Raising a lower bound a few operators at a time: 8 electrons in 6 orbitals of methyl hydroperoxide with its C–O2–O3–H7 dihedral at 60°

Methyl hydroperoxide (CH₄O₂, SMILES COO, with its heavy atoms numbered from the left), turned about its O2–O3 bond so that the dihedral C–O2–O3–H7 is 60° (from 180°). Bond lengths in Å: C–O2 1.40; O2–O3 1.43. We keep 8 electrons in 6 localized RHF/cc-pVDZ orbitals, and freeze the other 18. Filled in the mean field: 1 = σ(C–O2), 2 = sp(O2), 3 = σ(O2–O3), 4 = p(O2). Empty: 5 = σ*(O2–O3), 6 = σ*(C–O2).

Let a_p and b_p remove an up and a down electron from orbital p, and E_pq = a_p†a_q + b_p†b_q. Then H = Σ h_pq E_pq + ½ Σ (pq|rs) (E_pq E_rs − δ_qr E_ps) is defined by these rounded integrals, with h_pq = h_qp and (pq|rs) = (qp|rs) = (rs|pq). Any others are set to zero. That can drop small repulsion integrals, apart from their mean field, which we add to h. With that and the rounding, this H is only a model of the active space. Energies are in millihartree.
h11 = −5244, h22 = −5329, h33 = −4737, h44 = −5047, h55 = −4082, h66 = −3586, h12 = −349, h13 = −223, h14 = 1, h15 = −49, h16 = 969, h23 = −269, h25 = −41, h26 = −20, h34 = −2, h35 = −974, h36 = −60, h56 = −98
(11|11) = 851, (11|22) = 579, (11|33) = 511, (11|44) = 661, (11|55) = 524, (11|66) = 694, (22|22) = 908, (22|33) = 544, (22|44) = 736, (22|55) = 581, (22|66) = 511, (33|33) = 743, (33|44) = 565, (33|55) = 701, (33|66) = 432, (44|44) = 786, (44|55) = 582, (44|66) = 549, (55|55) = 714, (55|66) = 446, (66|66) = 653
(12|12) = 24, (13|13) = 30, (14|14) = 63, (15|15) = 29, (16|16) = 175, (23|23) = 38, (24|24) = 109, (25|25) = 58, (26|26) = 36, (34|34) = 29, (35|35) = 223, (36|36) = 16, (45|45) = 27, (46|46) = 26, (56|56) = 19
(11|12) = 34, (11|13) = 10, (11|15) = 9, (11|16) = −112, (11|23) = −9, (11|25) = −26, (11|26) = −52, (11|35) = 160, (11|36) = −20, (11|56) = 7, (22|12) = 10, (22|13) = −12, (22|15) = −25, (22|16) = −168, (22|23) = 9, (22|25) = −18, (22|26) = 42, (22|35) = 192, (22|36) = 36, (22|56) = 52, (33|13) = 46, (33|15) = 35, (33|16) = −117, (33|23) = 46, (33|25) = 62, (33|26) = 19, (33|36) = 9, (44|12) = 35, (44|13) = 18, (44|15) = 9, (44|16) = −176, (44|23) = 22, (44|25) = 7, (44|35) = 184, (44|36) = 8, (44|56) = 21, (55|12) = 11, (55|13) = 31, (55|15) = 24, (55|16) = −134, (55|23) = 29, (55|25) = 45, (55|26) = 13, (55|35) = 10, (55|36) = 14, (55|56) = 5, (66|12) = 15, (66|16) = −28, (66|25) = −17, (66|26) = −43, (66|35) = 126, (66|36) = −18, (66|56) = 12
(12|13) = −7, (12|15) = −10, (12|16) = −25, (12|23) = −16, (12|25) = −21, (12|26) = −21, (12|35) = 12, (12|56) = 6, (13|15) = 27, (13|16) = −17, (13|23) = 11, (13|25) = 17, (13|26) = 6, (13|35) = 7, (13|36) = −12, (13|56) = −18, (14|24) = 48, (14|34) = 16, (14|45) = 13, (14|46) = −32, (15|16) = −7, (15|23) = 13, (15|25) = 19, (15|26) = 6, (15|36) = −15, (15|56) = −21, (16|26) = −11, (16|35) = −71, (16|36) = −15, (16|56) = −9, (23|25) = 44, (23|26) = 22, (23|35) = 18, (24|34) = 23, (24|45) = 19, (24|46) = −21, (25|26) = 26, (25|35) = −9, (25|56) = −8, (26|36) = 6, (34|45) = 26, (34|46) = −6, (35|36) = −5, (35|56) = 14, (36|56) = 14, (45|46) = −5

E₀ is the lowest energy of this finite-basis H for N↑ = 4 up and N↓ = 4 down electrons. Write u_p = a_p†a_p and d_p = b_p†b_p for the occupations. ⟨H⟩ is linear in the moments, the expectation values of normal-ordered products, which make up the reduced density matrices (RDMs). As H is real, we can take the state to be real, so that a product and its adjoint have the same moment. We also average every state over exchanging up and down, so that ⟨d1⟩ = ⟨u1⟩ and so on. Minimizing ⟨H⟩ over all values of the moments that meet a chosen set of necessary conditions is a semidefinite program, and gives a lower bound (the variational 2-RDM method, or bootstrap).

The N-representability conditions that we impose are:
- Sum rules: ⟨(N↑ − 4)X⟩ = ⟨(N↓ − 4)X⟩ = 0, where X is 1, a_p†a_q or b_p†b_q.
- Box bounds: a product of occupations has a moment between 0 and 1, and any other moment is within ±0.5.
- ⟨A†A⟩ ≥ 0 for each single operator A that is a product of one or two creators or annihilators.
- The square O†O has ⟨O†O⟩ ≥ 0 for every real combination O of the operators in a chosen basis, so that their moment matrix ⟨A†B⟩ is positive semidefinite. It has a block for each way of changing N↑ and N↓, up to exchanging them: a†a (with b†b and 1), a†b, aa, ba, a†a†, a†b†, a and a†. Complete blocks give the P (pair), Q (hole pair) and G (particle–hole) conditions.

This H is small enough to diagonalize, so we do that first. To make a trial state, we take the main kets of the exact lowest state, and optimize and round their amplitudes. This trial state, which we don't normalize, gives an upper bound. In its kets, pq creates the singlet pair a_p†b_q† + a_q†b_p†, and pp creates a_p†b_p†.
ψ = 500|11 22 33 44⟩ − 73|11 22 44 55⟩ − 42|22 33 44 66⟩ − 15|11 33 44 55⟩ − 14|11 23 44 55⟩ − 10|12 33 44 66⟩ − 9|11 22 33 55⟩ − 9|11 33 44 66⟩ + 8|16 22 35 44⟩ − 7|11 22 33 66⟩ + 7|22 44 55 66⟩ − 6|11 33 44 56⟩ − 6|13 22 44 56⟩ − 5|13 22 44 66⟩ − 5|22 33 44 55⟩ + 4|16 22 33 44⟩ + 3|11 22 33 56⟩ − 3|11 22 44 66⟩ + 3|11 25 33 44⟩ − 3|11 26 33 44⟩ − 3|13 22 44 55⟩ + 2|11 22 44 56⟩ + 2|12 33 44 55⟩ + 2|12 44 55 66⟩ − |11 26 35 44⟩ − |15 26 33 44⟩ + |22 33 44 56⟩ + |23 44 55 66⟩
Its energy is U ≈ −23687.485, and its correlation energy, counted from its first ket, is 59. The orbitals hold 1.98, 1.99, 1.95, 2.00, 0.05 and 0.02 electrons, each rounded separately. By the gap we mean U minus the lower bound, and by a gain or loss a rise or fall of the lower bound. We also solve with complete blocks beforehand, and use that bound and E₀ to judge our progress and decide when to stop.

We start from 109 operators, and add 4 by a quick search that, after each solve, takes the candidate with the highest estimated gain per operator. That gives this basis:
Complete blocks: a†a, a†b
Block a†b†: a2†b2†, a3†b3†, a4†b4†, a5†b5†
The bound is then −23700.35.

At each step we look for single operators or small groups that would rule out the current minimizer, and shortlist them, mainly by cheap estimates that use ψ. We try each candidate by solving again, and keep the one that raises the bound most per operator. Those that we show or work through are picked afterwards: the winner, and a sample that favours large gains and violations. Choices are made before rounding, and ties or very near ties are broken arbitrarily. Gains, losses and computed bounds follow from the rounded gaps, so a very small gain or loss shows as zero. Moments, matrix entries, weights and other diagnostics are each rounded from unrounded values, so they can disagree in the last digits, or show as zero when small. Numbers are computed in floating point unless they are called proved. Proved bounds are rounded outwards, and the windows between them come from the printed numbers, as do percentages. By the minimizer we mean the optimal moments, taken near their analytic centre if they aren't unique.

The dual solution is a certificate: it writes ⟨H⟩ as the bound plus nonnegative terms, such as weighted squares. A term's slack is its value in ψ, so the slacks add up to the gap and show where the bound, or ψ, falls short. In a tight certificate, an operator's square can therefore have a large weight only if the operator nearly annihilates ψ. A certificate's split into squares isn't unique, so squares that we quote in different places can come from different splits.

Step 1. The gap is 12.86. We try 31 candidates.
Slack in each block or other part of the certificate, leaving out any that rounds to zero: single operators 0.4, a†a 8.4, a†b 3.7, a†b† 0.4.
The off-diagonal moments that lower the minimizer's energy most, relative to ψ, are ⟨a1†b1†b6a6⟩ = −0.104 (−0.083 in ψ; coefficient 350 in ⟨H⟩, counting every term with this moment), ⟨a1†b1†b5a5⟩ = −0.08 (−0.01 in ψ; coefficient 58 in ⟨H⟩), ⟨a3†b3†b5a5⟩ = −0.149 (−0.142 in ψ; coefficient 446 in ⟨H⟩) and ⟨a2†b2†b6a6⟩ = −0.06 (−0.02 in ψ; coefficient 72 in ⟨H⟩).
As a check, we then solve for each operator not yet in block a†b†, with these gains: a1†b1† → 0.69; a1†b2† → 0.30; a1†b3† → 0.03; a1†b4† → 0.00; a1†b5† → 0.01; a1†b6† → 0.24; a2†b1† → 0.30; a2†b3† → 0.19; a2†b4† → 0.00; a2†b5† → 0.02; a2†b6† → 0.19; a3†b1† → 0.03; a3†b2† → 0.19; a3†b4† → 0.00; a3†b5† → 0.19; a3†b6† → 0.00; a4†b1† → 0.00; a4†b2† → 0.00; a4†b3† → 0.00; a4†b5† → 0.00; a4†b6† → 0.00; a5†b1† → 0.01; a5†b2† → 0.02; a5†b3† → 0.19; a5†b4† → 0.00; a5†b6† → 0.00; a6†b1† → 0.24; a6†b2† → 0.19; a6†b3† → 0.00; a6†b4† → 0.00; a6†b5† → 0.00; a6†b6† → 2.33.
The best of these is also the best of our candidates. We keep a6†b6†, which puts a pair into σ*(C–O2). The new certificate has a6†b6† in the square of a4†b4† + 0.83 a2†b2† + 0.64 a3†b3† + 0.09 a6†b6† + …, with weight 200, and its cross terms with a6†b6† supply 22 of the coefficient 32 of ⟨a3†b3†b6a6⟩ in ⟨H⟩.

If a square averages to −v at the minimizer, forcing it up to zero should raise the bound by about kv²/2, where k is its stiffness. A new operator often gains more than that, since it allows other squares too. One extra solve gives the stiffness of every square: 1/k = gᵀ(∇²Φ)⁻¹g, where g is the gradient of that average with respect to the independent moments, and Φ = −μ Σ log det is the interior-point solver's barrier, summed over the blocks and scalar inequalities, at the central path's point with μ = gap/200.

Step 2. The gap is 10.53. We try 29 candidates, and show 9.
Terms with most slack, taking at most one from each block: the square of a1†a5 + b1†b5 + 0.81 a2†a5 + 0.81 b2†b5 + … with weight 57 has 1.9; the square of a2†b5 + 0.69 a2†b6 + 0.65 a1†b5 + 0.2 a3†b5 + … with weight 161 has 0.9.
(a) The minimizer has ⟨a1†b1†b5a5⟩ = −0.07 (−0.01 in ψ; coefficient 58 in ⟨H⟩) and ⟨a1†b1†b4a4⟩ = −0.0021 (0.0013 in ψ; coefficient 126 in ⟨H⟩). For A = a1†b1†, B = a4†b4†, C = a5†b5† and D = a6†b6†,
⟨A†A⟩ = 1 − 2⟨u1⟩ + ⟨u1d1⟩ = 0.009
⟨A†B⟩ = ⟨a1†b1†b4a4⟩ = −0.0021, ⟨B†B⟩ = 1 − 2⟨u4⟩ + ⟨u4d4⟩ = 0.003
⟨A†C⟩ = ⟨a1†b1†b5a5⟩ = −0.072, ⟨B†C⟩ = ⟨a4†b4†b5a5⟩ = −0.030, ⟨C†C⟩ = 1 − 2⟨u5⟩ + ⟨u5d5⟩ = 0.97
⟨A†D⟩ = ⟨a1†b1†b6a6⟩ = −0.099, ⟨B†D⟩ = ⟨a4†b4†b6a6⟩ = −0.042, ⟨C†D⟩ = ⟨a5†b5†b6a6⟩ = 0.01, ⟨D†D⟩ = 1 − 2⟨u6⟩ + ⟨u6d6⟩ = 0.98
So O = A + 0.7B + 0.1C + 0.1D has ⟨O†O⟩ = −0.017, against 0.0060 in ψ.
Adding a1†b1† would give the enlarged matrix the lowest eigenvalue −0.015, whose eigenvector's square has stiffness 10000, which suggests a gain of 1.1. It gains 2.21.
(b) The minimizer has ⟨u5⟩ = 0.031 (0.025 in ψ). For A = a2†a5†, B = a1†a5† and C = a2†a6†,
⟨A†A⟩ = 1 − ⟨u2⟩ − ⟨u5⟩ + ⟨u2u5⟩ = 0.0015
⟨A†B⟩ = −⟨a1†a2⟩ + ⟨u5a1†a2⟩ = −0.0043, ⟨B†B⟩ = 1 − ⟨u1⟩ − ⟨u5⟩ + ⟨u1u5⟩ = 0.005
⟨A†C⟩ = −⟨a5†a6⟩ + ⟨u2a5†a6⟩ = −0.0017, ⟨B†C⟩ = ⟨a1†a5†a6a2⟩ = −0.0005, ⟨C†C⟩ = 1 − ⟨u2⟩ − ⟨u6⟩ + ⟨u2u6⟩ = 0.002
So O = A + 0.6B + 0.5C has ⟨O†O⟩ = −0.0034, against 0.0010 in ψ.
Adding a1†a5†, a2†a5† and a2†a6† would give eigenvalue −0.0021 and stiffness 150000, so we expect 0.33. They gain 0.66.
Gains from other candidates: a1†a5†, a2†a5† and a3†a6† → 0.47; a2†a4† and a3†a4† → 0.37; a1†b2† → 0.44; a1†b6† → 0.19; a2†b3† → 0.46; a3†b5† → 0.33; a6†b2† → 0.11.
We keep a1†b1†, which puts a pair into σ(C–O2). To see why a1†b1† and a6†b6† go together, note that a1†b1†|22 33 44 66⟩ = a6†b6†|11 22 33 44⟩. These kets have amplitudes −42 and 500 in ψ, so they cancel in a1†b1† + 0.084 a6†b6†. Its square averages to 0.00012 in ψ, against 0.0071 for a1†b1† alone. The new certificate has a1†b1† in the square of a1†b1† + 0.27 a2†b2† + 0.22 a4†b4† + 0.11 a6†b6† + …, with weight 369, and its cross terms with a1†b1† supply 80 of the coefficient 350 of ⟨a1†b1†b6a6⟩ in ⟨H⟩.

Step 3. The gap is 8.32. We try 28 candidates, and show 7.
Slack by part: single operators 0.2, a†a 5.1, a†b 2.4, a†b† 0.6.
Off the diagonal, the energy is lowered most by ⟨a1†b1†b6a6⟩ = −0.091 (−0.083 in ψ; coefficient 350 in ⟨H⟩), ⟨a3†b3†b5a5⟩ = −0.148 (−0.142 in ψ; coefficient 446 in ⟨H⟩), ⟨a2†b2†b6a5⟩ = −0.030 (−0.012 in ψ; coefficient 104 in ⟨H⟩) and ⟨a1†b2†b5a5⟩ = −0.025 (−0.004 in ψ; coefficient 76 in ⟨H⟩).
The minimizer has ⟨a1†b1†b3a2⟩ = −0.0023 (−0.0003 in ψ; coefficient −28 in ⟨H⟩) and ⟨a2†b3†b6a6⟩ = −0.017 (0.000 in ψ; coefficient 24 in ⟨H⟩). For A = a1†b1†, B = a3†b2† and C = a6†b6†,
⟨A†A⟩ = 1 − 2⟨u1⟩ + ⟨u1d1⟩ = 0.0092
⟨A†B⟩ = ⟨a1†b1†b3a2⟩ = −0.0023, ⟨B†B⟩ = 1 − ⟨u2⟩ − ⟨u3⟩ + ⟨u2d3⟩ = 0.0024
⟨A†C⟩ = ⟨a1†b1†b6a6⟩ = −0.091, ⟨B†C⟩ = ⟨a2†b3†b6a6⟩ = −0.017, ⟨C†C⟩ = 1 − 2⟨u6⟩ + ⟨u6d6⟩ = 0.98
So O = A + 0.8B + 0.1C has ⟨O†O⟩ = −0.0041, against 0.00043 in ψ.
Adding a3†b2† would give eigenvalue −0.0034 and stiffness 46000, so we expect 0.27. It gains 0.52.
Other candidates:
add | lowest eigenvector of the enlarged matrix | eigenvalue −v | eigenvector's square in ψ | k | kv²/2 | gain
a1†a5†, a2†a5†, a2†a6† | 0.8 a2†a5† + 0.4 a1†a5† + 0.4 a2†a6† | −0.0019 | 0.00035 | 200000 | 0.36 | 0.64
a2†a4†, a3†a4† | 0.8 a2†a4† − 0.6 a3†a4† | −0.0012 | 0 | 120000 | 0.09 | 0.23
a1†b2† | 0.7 a1†b2† + 0.6 a3†b3† + 0.3 a4†b4† + 0.1 a1†b1† + … | −0.0073 | 0.0011 | 35000 | 0.93 | 1.39
a2†b1† | 0.7 a2†b1† + 0.6 a3†b3† + 0.3 a4†b4† + 0.1 a1†b1† + … | −0.0073 | 0.0011 | 35000 | 0.93 | 1.39
a2†b6† | 0.8 a3†b3† + 0.6 a2†b2† + 0.3 a2†b6† + 0.1 a5†b5† + … | −0.00025 | 0.00042 | 330000 | 0.01 | 0.04
a3†b5† | 0.7 a3†b5† + 0.5 a1†b1† + 0.4 a2†b2† + 0.4 a4†b4† + … | −0.0041 | 0.0011 | 23000 | 0.19 | 0.28
We keep a1†b2†, which puts a pair into σ(C–O2) and sp(O2). Since a1†b2† puts an electron into the nearly full sp(O2), it nearly annihilates ψ, and its square averages to only 0.0004 there. The new certificate has a1†b2† in the square of a3†b3† + 0.88 a2†b2† + 0.81 a4†b4† + 0.7 a1†b2† + 0.22 a5†b5† + …, with weight 171, and its cross terms with a1†b2† supply 54 of the coefficient 76 of ⟨a1†b2†b5a5⟩ in ⟨H⟩.

Step 4. The gap is 6.93. We try 28 candidates, and show 10.
Terms with most slack: the square of a1†a3 + b1†b3 + 0.95 u3 + 0.95 d3 + … with weight 31 has 1.1; the square of a2†b5 − 0.6 a2†b3 + 0.52 a2†b6 − 0.3 a3†b2 + … with weight 277 has 0.6.
(a) The minimizer has ⟨a2†b2†b6a5⟩ = −0.036 (−0.012 in ψ; coefficient 104 in ⟨H⟩) and ⟨u2d2⟩ = 0.992 (0.996 in ψ). For A = a2†b2†, B = a3†b1†, C = a5†b6† and D = a6†b5†,
⟨A†A⟩ = 1 − 2⟨u2⟩ + ⟨u2d2⟩ = 0.0017
⟨A†B⟩ = ⟨a1†b3†b2a2⟩ = 0.0011, ⟨B†B⟩ = 1 − ⟨u1⟩ − ⟨u3⟩ + ⟨u1d3⟩ = 0.0010
⟨A†C⟩ = ⟨a2†b2†b6a5⟩ = −0.036, ⟨B†C⟩ = ⟨a1†b3†b5a6⟩ = 0.031, ⟨C†C⟩ = 1 − ⟨u5⟩ − ⟨u6⟩ + ⟨u5d6⟩ = 0.96
⟨A†D⟩ = ⟨a2†b2†b6a5⟩ = −0.036, ⟨B†D⟩ = ⟨a1†b3†b6a5⟩ = 0.023, ⟨C†D⟩ = ⟨a5†b6†b5a6⟩ = 0.00, ⟨D†D⟩ = 1 − ⟨u5⟩ − ⟨u6⟩ + ⟨u5d6⟩ = 0.96
So O = A − 0.9B + 0.1C + 0.06D has ⟨O†O⟩ = −0.0060, against 0.0072 in ψ.
Adding a3†b1†, a5†b6† and a6†b5† would give eigenvalue −0.0065 and stiffness 33000, so we expect 0.70. They gain 1.17, and separately they gain 0.15, 0.29 and 0.24.
(b) The minimizer has ⟨u5⟩ = 0.030 (0.025 in ψ) and ⟨a3†b5†b4a4⟩ = −0.0029 (0.0000 in ψ; coefficient 104 in ⟨H⟩). For A = a5†b3† and B = a4†b4†,
⟨A†A⟩ = 1 − ⟨u3⟩ − ⟨u5⟩ + ⟨u3d5⟩ = 0.0002
⟨A†B⟩ = ⟨a3†b5†b4a4⟩ = −0.0029, ⟨B†B⟩ = 1 − 2⟨u4⟩ + ⟨u4d4⟩ = 0.0021
So O = A + 0.7B has ⟨O†O⟩ = −0.0028, against 0.0014 in ψ.
Adding a5†b3† would give eigenvalue −0.0046 and stiffness 21000, so we expect 0.22. It gains 0.35.
Gains from other candidates: a1†a6† and a3†a5† → 0.10; a1†b3† → 0.15; a1†b3†, a5†b6† and a6†b5† → 1.16; a3†b2† → 0.20; a3†b5† → 0.33; a5†b6† → 0.29; a6†b1† → 0.10; a6†b5† → 0.24.
We keep a3†b1†, a5†b6† and a6†b5†. The new certificate has a5†b6† in the square of a2†b2† − 0.44 a3†b1† + 0.28 a1†b2† + 0.04 a5†b6† + …, with weight 400, and its cross terms with a5†b6† supply 31 of the coefficient 104 of ⟨a2†b2†b6a5⟩ in ⟨H⟩.

Step 5. The gap is 5.76. We try 23 candidates, and show 8.
Slack by part: single operators 0.2, a†a 3.5, a†b 1.5, a†b† 0.6.
Off the diagonal, the energy is lowered most by ⟨a3†b3†b5a5⟩ = −0.148 (−0.142 in ψ; coefficient 446 in ⟨H⟩), ⟨a1†b1†b6a6⟩ = −0.091 (−0.083 in ψ; coefficient 350 in ⟨H⟩), ⟨a3†a5⟩ = 0.0010 (0.0005 in ψ; coefficient −3896 in ⟨H⟩) and ⟨a1†b1†b5a5⟩ = −0.026 (−0.010 in ψ; coefficient 58 in ⟨H⟩).
The minimizer has ⟨u5⟩ = 0.029 (0.025 in ψ) and ⟨u6⟩ = 0.0123 (0.0100 in ψ). For A = a3†a5†, B = a1†a6† and C = a1†a5†,
⟨A†A⟩ = 1 − ⟨u3⟩ − ⟨u5⟩ + ⟨u3u5⟩ = 0
⟨A†B⟩ = ⟨a1†a6†a5a3⟩ = 0.0010, ⟨B†B⟩ = 1 − ⟨u1⟩ − ⟨u6⟩ + ⟨u1u6⟩ = 0
⟨A†C⟩ = −⟨a1†a3⟩ + ⟨u5a1†a3⟩ = −0.0011, ⟨B†C⟩ = −⟨a5†a6⟩ + ⟨u1a5†a6⟩ = 0.0004, ⟨C†C⟩ = 1 − ⟨u1⟩ − ⟨u5⟩ + ⟨u1u5⟩ = 0.007
So O = A − 0.9B + 0.2C has ⟨O†O⟩ = −0.0021, against 0.00032 in ψ.
Adding a1†a5†, a1†a6† and a3†a5† would give eigenvalue −0.0011 and stiffness 77000, so we expect 0.05. They gain 0.10.
Other candidates:
add | eigenvector | −v | in ψ | k | kv²/2 | gain
a2†a4†, a3†a4† | 0.8 a2†a4† − 0.6 a3†a4† | −0.00082 | 0 | 140000 | 0.05 | 0.18
a1†b3† | 0.6 a3†b1† + 0.5 a1†b3† + 0.4 a3†b3† − 0.3 a2†b2† + … | −0.00050 | 0.00041 | 300000 | 0.04 | 0.08
a2†b3† | 0.7 a2†b3† + 0.5 a1†b1† + 0.5 a4†b4† − 0.1 a1†b2† + … | −0.0022 | 0.00079 | 55000 | 0.13 | 0.24
a3†b5† | 0.7 a3†b5† + 0.5 a1†b1† + 0.4 a2†b2† + 0.3 a4†b4† + … | −0.0060 | 0.00086 | 20000 | 0.36 | 0.59
a3†b6† | 0.7 a2†b2† + 0.5 a4†b4† + 0.4 a1†b2† + 0.09 a3†b6† + … | −0.00017 | 0.00053 | 820000 | 0.01 | 0.05
a5†b3† | 0.7 a5†b3† + 0.5 a1†b1† + 0.4 a2†b2† + 0.3 a4†b4† + … | −0.0061 | 0.00086 | 20000 | 0.37 | 0.61
a6†b3† | 0.8 a2†b2† + 0.4 a4†b4† + 0.4 a1†b2† + 0.08 a6†b3† + … | −0.00013 | 0.00045 | 1100000 | 0.01 | 0.03
We keep a5†b3†, which puts a pair into σ(O2–O3) and σ*(O2–O3). Since a5†b3† puts an electron into the nearly full σ(O2–O3), it nearly annihilates ψ, and its square averages to only 0.0012 there. The new certificate has a5†b3† in the square of a2†b2† + 0.51 a1†b2† + 0.46 a4†b4† + 0.15 a5†b3† + …, with weight 542, and its cross terms with a5†b3† supply 167 of the coefficient 176 of ⟨a2†b2†b5a3⟩ in ⟨H⟩.

Step 6. The gap is 5.15. We try 23 candidates, and show 7.
Terms with most slack: the square of u6 + d6 + 0.86 u1 + 0.86 d1 + … with weight 106 has 0.9; the square of a2†b2† + 0.81 a1†b1† + 0.78 a4†b4† + 0.58 a1†b2† + … with weight 290 has 0.5.
add | eigenvector | −v | in ψ | k | kv²/2 | gain
a1†a6†, a3†a5† | 0.7 a1†a6† − 0.7 a3†a5† | −0.0012 | 0.00015 | 71000 | 0.05 | 0.07
a1†b6†, a3†b5† | 0.6 a1†b6† − 0.6 a3†b5† − 0.4 a1†b2† − 0.3 a2†b2† + … | −0.0031 | 0.00067 | 51000 | 0.25 | 0.37
a2†b3† | 0.7 a2†b3† + 0.5 a1†b1† + 0.4 a4†b4† − 0.1 a1†b2† + … | −0.0023 | 0.00079 | 56000 | 0.15 | 0.27
a2†b6† | 0.6 a2†b2† + 0.6 a4†b4† + 0.3 a1†b2† + 0.2 a2†b6† + … | −0.00010 | 0.00051 | 610000 | <0.01 | 0.02
a3†b2† | 0.7 a3†b2† + 0.5 a1†b1† + 0.4 a4†b4† − 0.1 a1†b2† + … | −0.0023 | 0.00079 | 58000 | 0.15 | 0.29
a5†b1† | 0.6 a2†b2† − 0.5 a4†b4† − 0.5 a3†b1† − 0.2 a5†b1† + … | −0.00024 | 0.00054 | 300000 | 0.01 | 0.03
a6†b1† | 0.7 a6†b1† − 0.5 a5†b3† − 0.5 a2†b2† − 0.2 a4†b4† + … | −0.0023 | 0.00065 | 64000 | 0.17 | 0.25
We keep a3†b2†, which puts a pair into sp(O2) and σ(O2–O3). The new certificate has a3†b2† in the square of a4†b4† + 0.56 a1†b1† + 0.38 a3†b2† + 0.07 a6†b6† + …, with weight 288, and its cross terms with a3†b2† supply 16 of the coefficient 24 of ⟨a2†b3†b6a6⟩ in ⟨H⟩.

Step 7. The gap is 4.86. We try 22 candidates, and show 9.
(a) The minimizer has ⟨u6⟩ = 0.0122 (0.0100 in ψ) and ⟨a1†b6†b3a5⟩ = 0.0015 (0.0002 in ψ; coefficient −60 in ⟨H⟩). For A = a1†b6†, B = a5†b3† and C = a2†b2†,
⟨A†A⟩ = 1 − ⟨u1⟩ − ⟨u6⟩ + ⟨u1d6⟩ = 0.0010
⟨A†B⟩ = ⟨a1†b6†b3a5⟩ = 0.0015, ⟨B†B⟩ = 1 − ⟨u3⟩ − ⟨u5⟩ + ⟨u3d5⟩ = 0.0008
⟨A†C⟩ = ⟨a1†b6†b2a2⟩ = 0.0017, ⟨B†C⟩ = ⟨a2†b2†b5a3⟩ = −0.0001, ⟨C†C⟩ = 1 − 2⟨u2⟩ + ⟨u2d2⟩ = 0.002
So O = A − 0.8B − 0.5C has ⟨O†O⟩ = −0.0022, against 0.0018 in ψ.
Adding a1†b6† would give eigenvalue −0.0019 and stiffness 70000, so we expect 0.13. It gains 0.20.
(b) The minimizer has ⟨a1†b6†b5a3⟩ = 0.0022 (0.0004 in ψ; coefficient −72 in ⟨H⟩) and ⟨u5⟩ = 0.0279 (0.0251 in ψ). For A = a5†b3† and B = a6†b1†,
⟨A†A⟩ = 1 − ⟨u3⟩ − ⟨u5⟩ + ⟨u3d5⟩ = 0.0008
⟨A†B⟩ = ⟨a1†b6†b5a3⟩ = 0.0022, ⟨B†B⟩ = 1 − ⟨u1⟩ − ⟨u6⟩ + ⟨u1d6⟩ = 0.0010
So O = A − 0.9B has ⟨O†O⟩ = −0.0024, against 0.0015 in ψ.
Adding a6†b1† would give eigenvalue −0.0023 and stiffness 65000, so we expect 0.17. It gains 0.26.
(c) The minimizer has ⟨u5⟩ = 0.0279 (0.0251 in ψ) and ⟨a1†a6†a5a3⟩ = 0.0014 (0.0001 in ψ; coefficient −12 in ⟨H⟩). For A = a1†a6† and B = a3†a5†,
⟨A†A⟩ = 1 − ⟨u1⟩ − ⟨u6⟩ + ⟨u1u6⟩ = 0
⟨A†B⟩ = ⟨a1†a6†a5a3⟩ = 0.0014, ⟨B†B⟩ = 1 − ⟨u3⟩ − ⟨u5⟩ + ⟨u3u5⟩ = 0
So O = A − B has ⟨O†O⟩ = −0.0028, against 0.00029 in ψ.
Adding a1†a6† and a3†a5† would give eigenvalue −0.0014 and stiffness 71000, so we expect 0.07. They gain 0.07.
Gains from other candidates: a1†b3† → 0.06; a1†b5† → 0.02; a1†b6† and a3†b5† → 0.36; a2†b1† → 0.13; a3†b5† → 0.09; a3†b6† → 0.03.
We keep a6†b1†, which puts a pair into σ(C–O2) and σ*(C–O2). The new certificate has a6†b1† in the square of a1†b1† + 0.86 a2†b2† − 0.74 a6†b1† + 0.61 a5†b3† + …, with weight 110, and its cross terms with a6†b1† supply −163 of the coefficient −448 of ⟨d1a1†a6⟩ in ⟨H⟩.

Step 8. The gap is 4.60. We try 24 candidates, and show 7.
(a) The minimizer has ⟨a1†b2†b5a3⟩ = −0.0022 (0.0000 in ψ; coefficient 68 in ⟨H⟩) and ⟨u5⟩ = 0.0278 (0.0251 in ψ). For A = a3†b5† and B = a1†b2†,
⟨A†A⟩ = 1 − ⟨u3⟩ − ⟨u5⟩ + ⟨u3d5⟩ = 0.0009
⟨A†B⟩ = ⟨a1†b2†b5a3⟩ = −0.0022, ⟨B†B⟩ = 1 − ⟨u1⟩ − ⟨u2⟩ + ⟨u1d2⟩ = 0.0013
So O = A + 0.9B has ⟨O†O⟩ = −0.0020, against 0.0015 in ψ.
Adding a3†b5† would give eigenvalue −0.0017 and stiffness 37000, so we expect 0.05. It gains 0.09.
(b) The minimizer has ⟨u5⟩ = 0.0278 (0.0251 in ψ). For A = a2†a4† and B = a4†a5†,
⟨A†A⟩ = 1 − ⟨u2⟩ − ⟨u4⟩ + ⟨u2u4⟩ = 0
⟨A†B⟩ = ⟨a2†a5⟩ − ⟨u4a2†a5⟩ = −0.00044, ⟨B†B⟩ = 1 − ⟨u4⟩ − ⟨u5⟩ + ⟨u4u5⟩ = 0.0001
So O = A + 0.9B has ⟨O†O⟩ = −0.00071, against 0.00018 in ψ.
Adding a2†a4† and a4†a5† would give eigenvalue −0.00039 and stiffness 160000, so we expect 0.01. They gain 0.04.
(c) The minimizer has ⟨u5⟩ = 0.0278 (0.0251 in ψ) and ⟨a1†a6†a5a3⟩ = 0.0013 (0.0001 in ψ; coefficient −12 in ⟨H⟩). For A = a1†a6† and B = a3†a5†,
⟨A†A⟩ = 1 − ⟨u1⟩ − ⟨u6⟩ + ⟨u1u6⟩ = 0
⟨A†B⟩ = ⟨a1†a6†a5a3⟩ = 0.0013, ⟨B†B⟩ = 1 − ⟨u3⟩ − ⟨u5⟩ + ⟨u3u5⟩ = 0
So O = A − B has ⟨O†O⟩ = −0.0026, against 0.00029 in ψ.
Adding a1†a6† and a3†a5† would give eigenvalue −0.0012 and stiffness 93000, so we expect 0.07. They gain 0.08.
Gains from other candidates: a2†b1† → 0.16; a5†b1† → 0.06; a5†b2† → 0.02; a6†b2† → 0.03.
We keep a2†b1†, which puts a pair into σ(C–O2) and sp(O2).

Step 9. The gap is 4.44. We try 42 candidates, and show 9.
add | eigenvector | −v | in ψ | k | kv²/2 | gain
a1†a6†, a2†a5† | 0.9 a1†a6† + 0.5 a2†a5† | −0.00026 | 0.00032 | 190000 | 0.01 | 0.01
a1†a6†, a3†a5† | 0.7 a1†a6† − 0.7 a3†a5† | −0.0014 | 0.00015 | 100000 | 0.10 | 0.08
a2†b4†, a3†b4†, a5†b4† | 0.7 a2†b4† − 0.5 a5†b4† − 0.4 a3†b4† + 0.06 a3†b3† + … | −0.00060 | 0.000057 | 140000 | 0.03 | 0.08
a3†b5† | 0.7 a3†b5† − 0.5 a6†b1† + 0.3 a3†b2† − 0.2 a5†b3† + … | −0.00056 | 0.00064 | 73000 | 0.01 | 0.03
a3†b6† | 0.9 a2†b2† + 0.2 a1†b2† + 0.2 a3†b2† + 0.1 a3†b6† + … | −0.00027 | 0.00044 | 550000 | 0.02 | 0.06
a5†b1† | 0.7 a4†b4† − 0.5 a2†b2† + 0.3 a3†b1† + 0.2 a5†b1† + … | −0.00037 | 0.00054 | 190000 | 0.01 | 0.05
a5†b1†, a5†b2† | 0.6 a5†b2† + 0.5 a4†b4† + 0.3 a5†b1† − 0.3 a6†b1† + … | −0.00085 | 0.00055 | 170000 | 0.06 | 0.12
a5†b1†, a5†b2†, a6†b2† | 0.6 a5†b2† + 0.4 a4†b4† + 0.4 a5†b1† + 0.3 a6†b2† + … | −0.0011 | 0.00041 | 150000 | 0.09 | 0.22
a6†b3† | 0.9 a2†b2† + 0.3 a6†b1† − 0.2 a5†b3† + 0.1 a6†b3† + … | −0.00029 | 0.00043 | 500000 | 0.02 | 0.06
We keep a5†b1†, a5†b2† and a6†b2†.

Step 10. The gap is 4.22. We try 39 candidates, and show 8.
(a) The minimizer has ⟨u5⟩ = 0.0273 (0.0251 in ψ) and ⟨u6⟩ = 0.0117 (0.0100 in ψ). For A = a5†b2†, B = a6†b2†, C = a5†b1† and D = a6†b3†,
⟨A†A⟩ = 1 − ⟨u2⟩ − ⟨u5⟩ + ⟨u2d5⟩ = 0.00114
⟨A†B⟩ = −⟨a5†a6⟩ + ⟨d2a5†a6⟩ = −0.000392, ⟨B†B⟩ = 1 − ⟨u2⟩ − ⟨u6⟩ + ⟨u2d6⟩ = 0.00175
⟨A†C⟩ = −⟨a1†a2⟩ + ⟨d5a1†a2⟩ = −0.00215, ⟨B†C⟩ = ⟨a1†b5†b6a2⟩ = −0.00102, ⟨C†C⟩ = 1 − ⟨u1⟩ − ⟨u5⟩ + ⟨u1d5⟩ = 0.0069
⟨A†D⟩ = ⟨a2†b5†b6a3⟩ = −0.00100, ⟨B†D⟩ = −⟨a2†a3⟩ + ⟨d6a2†a3⟩ = −0.00493, ⟨C†D⟩ = ⟨a1†b5†b6a3⟩ = 0.0046, ⟨D†D⟩ = 1 − ⟨u3⟩ − ⟨u6⟩ + ⟨u3d6⟩ = 0.0208
So O = A + 0.9B + 0.3C + 0.2D has ⟨O†O⟩ = −0.00016, against 0.00033 in ψ.
Adding a6†b3† would give eigenvalue −0.00052 and stiffness 290000, so we expect 0.04. It gains 0.08.
(b) The minimizer has ⟨a1†a6†a5a3⟩ = 0.0014 (0.0001 in ψ; coefficient −12 in ⟨H⟩) and ⟨u5⟩ = 0.0273 (0.0251 in ψ). For A = a1†a6† and B = a3†a5†,
⟨A†A⟩ = 1 − ⟨u1⟩ − ⟨u6⟩ + ⟨u1u6⟩ = 0
⟨A†B⟩ = ⟨a1†a6†a5a3⟩ = 0.0014, ⟨B†B⟩ = 1 − ⟨u3⟩ − ⟨u5⟩ + ⟨u3u5⟩ = 0
So O = A − B has ⟨O†O⟩ = −0.0028, against 0.00029 in ψ.
Adding a1†a6† and a3†a5† would give eigenvalue −0.0014 and stiffness 110000, so we expect 0.11. They gain 0.11.
(c) The minimizer has ⟨u5⟩ = 0.0273 (0.0251 in ψ) and ⟨a1†b6†b3a5⟩ = 0.0012 (0.0002 in ψ; coefficient −60 in ⟨H⟩). For A = a5†b3† and B = a1†b6†,
⟨A†A⟩ = 1 − ⟨u3⟩ − ⟨u5⟩ + ⟨u3d5⟩ = 0.00077
⟨A†B⟩ = ⟨a1†b6†b3a5⟩ = 0.00119, ⟨B†B⟩ = 1 − ⟨u1⟩ − ⟨u6⟩ + ⟨u1d6⟩ = 0.0010
So O = A − 0.9B has ⟨O†O⟩ = −0.00056, against 0.0017 in ψ.
Adding a1†b6† would give eigenvalue −0.00078 and stiffness 97000, so we expect 0.03. It gains 0.07.
Gains from other candidates: a2†a3† and a3†a5† → 0.01; a2†b4† → 0.00; a2†b4† and a5†b4† → 0.02; a3†b5† → 0.07; a4†b2† and a4†b3† → 0.02.
We keep a6†b3†, which puts a pair into σ(O2–O3) and σ*(C–O2).

Step 11. The gap is 4.14. We try 39 candidates, and show 7.
Slack by part: single operators 0.13, a†a 2.57, a†b 0.68, a†b† 0.76.
Off the diagonal, the energy is lowered most by ⟨a1†b1†b6a6⟩ = −0.088 (−0.083 in ψ; coefficient 350 in ⟨H⟩), ⟨a1†b3†b5a6⟩ = 0.033 (0.027 in ψ; coefficient −284 in ⟨H⟩) and ⟨a3†b3†b5a5⟩ = −0.1447 (−0.1422 in ψ; coefficient 446 in ⟨H⟩).
add | eigenvector | −v | in ψ | k | kv²/2 | gain
b3a3, b5a5, b6a6 | 0.8 b5a5 + 0.5 b6a6 + 0.1 b3a3 | −0.00035 | 0.0059 | 8600 | <0.01 | 0.00
a1†a2†, a3†a5† | 0.8 a3†a5† − 0.5 a1†a2† | −0.00040 | 0.00020 | 49000 | <0.01 | 0.01
a1†a6†, a3†a5† | 0.7 a1†a6† − 0.7 a3†a5† | −0.0015 | 0.00015 | 110000 | 0.12 | 0.12
a2†a6†, a3†a5† | 0.9 a3†a5† + 0.3 a2†a6† | −0.00023 | 0.00040 | 360000 | 0.01 | 0.04
a1†b6† | 0.7 a1†b6† − 0.5 a5†b3† − 0.4 a3†b2† − 0.3 a5†b2† + … | −0.00081 | 0.00053 | 99000 | 0.03 | 0.09
a2†b3† | 0.7 a2†b3† − 0.5 a6†b1† + 0.4 a5†b3† + 0.2 a6†b2† + … | −0.00049 | 0.00038 | 92000 | 0.01 | 0.04
a3†b5† | 0.7 a3†b5† − 0.5 a6†b1† − 0.3 a5†b3† + 0.2 a3†b2† + … | −0.00058 | 0.00059 | 100000 | 0.02 | 0.08
We keep a1†b6†, which puts a pair into σ(C–O2) and σ*(C–O2).

Step 12. The gap is 4.05. We try 38 candidates, and show 7.
Gains from some candidates: b1a1, b3a3, b5a5 and b6a6 → 0.21; b3a3, b5a5 and b6a6 → 0.01; a1†a2† and a3†a5† → 0.00; a1†a6† and a3†a5† → 0.10; a1†b3† → 0.03; a2†b4† and a5†b4† → 0.02; a3†b5† → 0.03.
A larger group can help where its members can't. So when progress is slow, we may also add many of a block's operators at once, and repeatedly drop those that the certificate needs least. Of the groups along the way that are small enough for one step (never over 14) and keep over 15% of the gain that the pruning starts with, we take the one that gains most per operator. Blocks that are hardly violated or lack fewer than four operators are left out. A dash means that the operators added gain too little to be worth pruning, or that pruning left no such group.
block | lowest eigenvalue if complete | missing operators | gain from all | group left by pruning | its gain | per operator
ba | −0.011 | 36 | 0.54 | b1a1, b2a2, b3a3, b4a4, b5a5, b6a6 | 0.37 | 0.062
a†a† | −0.0013 | 15 | 0.46 | a1†a5†, a1†a6†, a2†a4†, a2†a5†, a2†a6†, a3†a4†, a3†a5†, a3†a6†, a4†a5†, a5†a6† | 0.41 | 0.041
a†b† | −0.00071 | 17 | 0.19 | a1†b3†, a3†b5† | 0.07 | 0.035
We keep b1a1, b2a2, b3a3, b4a4, b5a5 and b6a6.

At step 9 we also tried adding many operators at once and pruning them, but got no better small group. With 21 operators added, the bound is −23691.17 and the gap is 3.68. We stop here to keep the program small.

To judge what completing one block would gain, we can add up kv²/2 over the negative eigenvectors that it would have at the last minimizer:
block | lowest eigenvalue | Σ kv²/2 | gain
aa | −0.00021 | <0.01 | 0.01
ba | −0.0019 | 0.06 | 0.17
a†a† | −0.0017 | 0.22 | 0.57
a†b† | −0.00074 | 0.05 | 0.23
Completing every block, which gives all of P, Q and G, would leave a gap of 2.788. Adding the T1 and T2 conditions as well, ⟨O†O + OO†⟩ ≥ 0 for every cubic O, would leave 0.416.

The sum-of-squares certificate for the conditions that we chose, rounded to rational numbers and verified in exact arithmetic, proves E₀ ≥ −23691.17. These are some of its main squares:
weight | operator | slack
547 | b1†b6 + 0.68 a1†a6 + 0.24 u6 − 0.39 + … | 0.26
502 | a3†a5 + 0.5 b3†b5 − 0.26 d3 + 0.58 + … | 0.23
367 | b3†b5 − 0.27 u3 − 0.26 u5 + 0.36 + … | 0.11
349 | u2 − 0.94 d2 − 0.45 d1 + 0.43 u5 + … | 0.07
299 | a3†b5 + 0.28 a2†b5 + 0.28 a5†b5 + 0.21 a1†b5 + … | 0.10
262 | u1 + 0.88 u6 − 0.57 d3 − 0.51 d5 + … | 0.36
Note that u2|11 22 33 44⟩ = d2|11 22 33 44⟩. So this ket of ψ is annihilated by u2 − d2. Its square averages to 0.003 in ψ, against 1.0 for u2 alone.

With the trial state, we have proved −23691.17 ≤ E₀ ≤ −23687.48, a window of 3.69, or 6.3% of ψ's correlation energy. Our earlier diagonalization gave E₀ ≈ −23687.87, so the lower bound is off by 3.30 and the upper by 0.39.